Extinction rate of an epidemic with a latent stage

Each site of an infinite chain is empty (0) or holds a particle (exposed, E, or infectious, I). Strings of adjacent sites change as follows:
I → 0 at rate 1
E → I at rate 0.5
I0 → IE and 0I → EI at rate 2 each
E0 → 0E and 0E → E0 at rate 0.75 each
Bound the gap α above the empty state: the supremum of the rates at which the mean particle number decays exponentially from every finite start.

Bounds are rounded outwards (lower ones down, upper ones up).

Let [w] count the occurrences of a pattern w, with * for any site, and let a prime denote the expected rate of change. Empty sites can be eliminated, as in [E0] = [E] − [EE] − [EI]. Then
[E]′ = −0.5[E] + 4[I] − 2[EI] − 2[IE] − 4[II]
[I]′ = 0.5[E] − [I]
[EE]′ = −2.5[EE] + 1.5[E*E] + 2[E*I] − 1.25[EEI] − 1.5[EIE] − 2[EII] + 2[I*E] − 1.25[IEE] − 2[IIE]
[EI]′ = 2[I] + 0.5[EE] − 4.25[EI] − 2[II] + 0.75[E*I] − 0.75[EII] + 2[I*I] − 1.25[IEI] − 2[III]
[IE]′ = 2[I] + 0.5[EE] − 4.25[IE] − 2[II] + 0.75[I*E] + 2[I*I] − 1.25[IEI] − 0.75[IIE] − 2[III]
[II]′ = 0.5[EI] + 0.5[IE] − 2[II]

Lower bounds. These equations need not close. It is enough to find a combination F, at least a multiple of the particle number, with F′ ≤ −γF in every finite configuration; then α ≥ γ.
- F = 5[E] + 12[I] has F′ = 3.5[E] + 8[I] − 10[EI] − 10[IE] − 20[II]. On the configurations E, I, EE, EI, IE, II, −F′/F is −0.70, −0.67, −0.70, −0.09, −0.09, 0.17. In general −F′ + 0.7F = 0.4[I] + 10[EI] + 10[IE] + 20[II] ≥ 0, which does not show decay.
- F = 67[E] + 100[I] − 13[EE] − 36[EI] − 36[IE] − 55[II] = 50[E] + 45[I] + 17[0E] + 36[0I] + 4[EE] + 19[I0] has F′ = 16.5[E] + 24[I] − 3.5[EE] − 8.5[EI] − 8.5[IE] − 14[II] − 19.5[E*E] − 53[E*I] + 16.25[EEI] + 19.5[EIE] + 53[EII] − 53[I*E] − 144[I*I] + 16.25[IEE] + 90[IEI] + 53[IIE] + 144[III]. On the configurations E, I, EE, EI, IE, II, −F′/F is −0.25, −0.24, −0.24, −0.24, −0.24, −0.23. In general −F′ + 0.25F = 0.5[I] + 0.25[0I] + 0.75[EE] + 0.25[I0] + 0.75[II] + 0.25[0E0] + 19.5[E0E] + 53[E0I] + 19.25[EEE] + 36.5[EEI] + 53[I0E] + 144[I0I] + 36.5[IEE] + 53.75[IEI] ≥ 0, which does not show decay.

Upper bounds. Ending the process once its particles span more than 2 sites only speeds the decay. The shapes E, I, EE, EI, IE, II then have the generator G = [[−0.5,0.5,0,0,0,0], [0,−5,0,2,2,0], [0,0,−2.5,0.5,0.5,0], [1,0,0,−4.25,0,0.5], [1,0,0,0,−4.25,0.5], [0,2,0,0,0,−6]]. The vector f = (26, 6, 3, 7, 7, 2) has −Gf = (10, 2, 0.5, 2.75, 2.75, 0) ≤ 0.393f, so α ≤ 0.393. Widths 1, 2, 3, 5, 7 with f optimized give 0.500, 0.384, 0.338, 0.266, 0.212 (the last in 2 s).

An F with F′ ≥ −γF likewise gives α ≤ γ. Linear programs over the patterns up to each length, verified in integers, give:
length | α ≥ | α ≤ | seconds
1 | fails (≈ −0.69) | 1.00 | 0.2
2 | fails (≈ −0.24) | 0.234 | 0.2
3 | fails (≈ −0.16) | 0.110 | 0.2
4 | fails (≈ −0.12) | 0.0624 | 0.7
5 | fails (≈ −0.087) | 0.0379 | 6

So α ≤ 0.0379, and none of these lower bounds is positive.